Hydrogen at the focus of a hard half spheroid

Let r₁ and r₂ be the distances from z = −3 and z = 3 on the axis. An electron is kept to r₁ + r₂ < 12 and z > 0, with ψ = 0 on the boundary and H = −½∇² − 1/r₂, in atomic units. Enclose E, the lowest level with L_z = 0, in the 3D continuum.

Bounds are rounded outwards (lower ones down, upper ones up), as are the least and greatest ratios before they are added. Gaps come from the printed numbers.

Removing the wall gives E ≥ −1/2. The ball of radius 3 about the nucleus fits inside, so a local-energy bound in it gives E ≤ −0.4239. The ball of radius 6 contains the cavity, so a local-energy bound in it gives E ≥ −0.4993.

With ξ, η = (r₁ ± r₂)/6 and ψ = f(ξ)g(η), 2r₁r₂(H − ε)ψ/ψ = α(ξ) + β(η), where
  αf = (1 − ξ²)f″ − 2ξf′ − (18εξ² + 6ξ)f,
  βg = (η² − 1)g″ + 2ηg′ + (18εη² − 6η)g.
For positive f and g that vanish at the wall, min α + min β ≥ 0 proves E ≥ ε, and max α + max β ≤ 0 proves E ≤ ε, since (H − ε)ψ/ψ then has one sign (Barta). Put ξ = 1 + t in f and η = 1 − t in g, with derivatives in t from now on. When a quotient's numerator and denominator are expanded in t^j(1 − t)^(n − j), it is a weighted mean of the ratios of their coefficients.

At ε = −0.6:
  αf = −(2t + t²)f″ − (2 + 2t)f′ + (4.8 + 15.6t + 10.8t²)f, and a finite α needs f″(1) = −(4/3)f′(1),
  f = (1 − t)(30 − 61t + 60t² − 29t³ + 6t⁴) = 30 − 91t + 121t² − 89t³ + 35t⁴ − 6t⁵,
  α = (326 − 428.8t − 67.6t² + 358t³ + 44.4t⁴ − 219.6t⁵ + 64.8t⁶)/(30 − 61t + 60t² − 29t³ + 6t⁴),
  with ratios 326/30 ≈ 10.867, 1527.2/119 ≈ 12.834, 2678.4/205 ≈ 13.065, 2319.6/201 ≈ 11.540, 1314.8/119 ≈ 11.049, 484.8/40 ≈ 12.120, 77.2/6 ≈ 12.867.
  βg = −(2t − t²)g″ − (2 − 2t)g′ − (16.8 − 27.6t + 10.8t²)g, and a finite β needs g″(1) = 0,
  g = (1 − t)(8 − 17t + 19t² − 11t³ + 3t⁴) = 8 − 25t + 36t² − 30t³ + 14t⁴ − 3t⁵,
  β = (−84.4 + 218.4t − 406.8t² + 552.8t³ − 469.2t⁴ + 201.6t⁵ − 32.4t⁶)/(8 − 17t + 19t² − 11t³ + 3t⁴),
  with ratios −84.4/8 ≈ −10.550, −288/31 ≈ −9.290, −580.8/54 ≈ −10.756, −578.4/55 ≈ −10.516, −333.6/34 ≈ −9.812, −120/12 ≈ −10.000, −20/2 ≈ −10.000.
Since 10.86 − 10.76 > 0, E ≥ −0.6.

At ε = −0.3:
  αf = −(2t + t²)f″ − (2 + 2t)f′ − (0.6 − 4.8t − 5.4t²)f,
  f = (1 − t)(9 − 11t + 6t² − t³) = 9 − 20t + 17t² − 7t³ + t⁴,
  α = (34.6 − 6.2t − 39.8t² − 10t³ + 27.6t⁴ − 5.4t⁵)/(9 − 11t + 6t² − t³),
  with ratios 34.6/9 ≈ 3.844, 166.8/34 ≈ 4.906, 281.4/52 ≈ 5.412, 179.4/41 ≈ 4.376, 36.4/17 ≈ 2.141, 0.8/3 ≈ 0.267.
  βg = −(2t − t²)g″ − (2 − 2t)g′ − (11.4 − 16.8t + 5.4t²)g,
  g = (1 − t)(3 − 5t + 5t² − 3t³ + t⁴) = 3 − 8t + 10t² − 8t³ + 4t⁴ − t⁵,
  β = (−18.2 + 27.4t − 33.2t² + 45.2t³ − 58.8t⁴ + 33t⁵ − 5.4t⁶)/(3 − 5t + 5t² − 3t³ + t⁴),
  with ratios −18.2/3 ≈ −6.067, −81.8/13 ≈ −6.292, −169.2/25 ≈ −6.768, −177.6/27 ≈ −6.578, −121.4/17 ≈ −7.141, −54/6 ≈ −9.000, −10/1 ≈ −10.000.
Since 5.42 − 6.06 < 0, E ≤ −0.3.

Polynomials fitted to flatten α and β do better, and are checked exactly. Numerical solutions guide the fits and each ε. The ranges are taken at ε ≈ E, and gaps are relative to the free level's binding 1/2. Degrees 2, 3 and 4 gave no enclosure.
degree | range of α | range of β | lower | upper | relative gap | seconds
6 | 0.067 | 0.066 | −0.482 | −0.468 | 0.028 | 0.2
8 | 8.5e-4 | 0.0017 | −0.47353 | −0.47329 | 4.8e-4 | 0.2
11 | 4.6e-7 | 8.8e-6 | −0.47340396 | −0.47340309 | 1.7e-6 | 0.2
15 | 3.3e-12 | 1.1e-8 | −0.4734035263 | −0.4734035252 | 2.2e-9 | 0.3
α and β approach the separation constants 8.562 and −8.562 (uncertified).

Varying the wall's ξ:
wall's ξ | lower | upper
1.7 | −0.41178 | −0.41177
2 | −0.47341 | −0.47340
2.4 | −0.48986 | −0.48985
2.8 | −0.49230 | −0.49229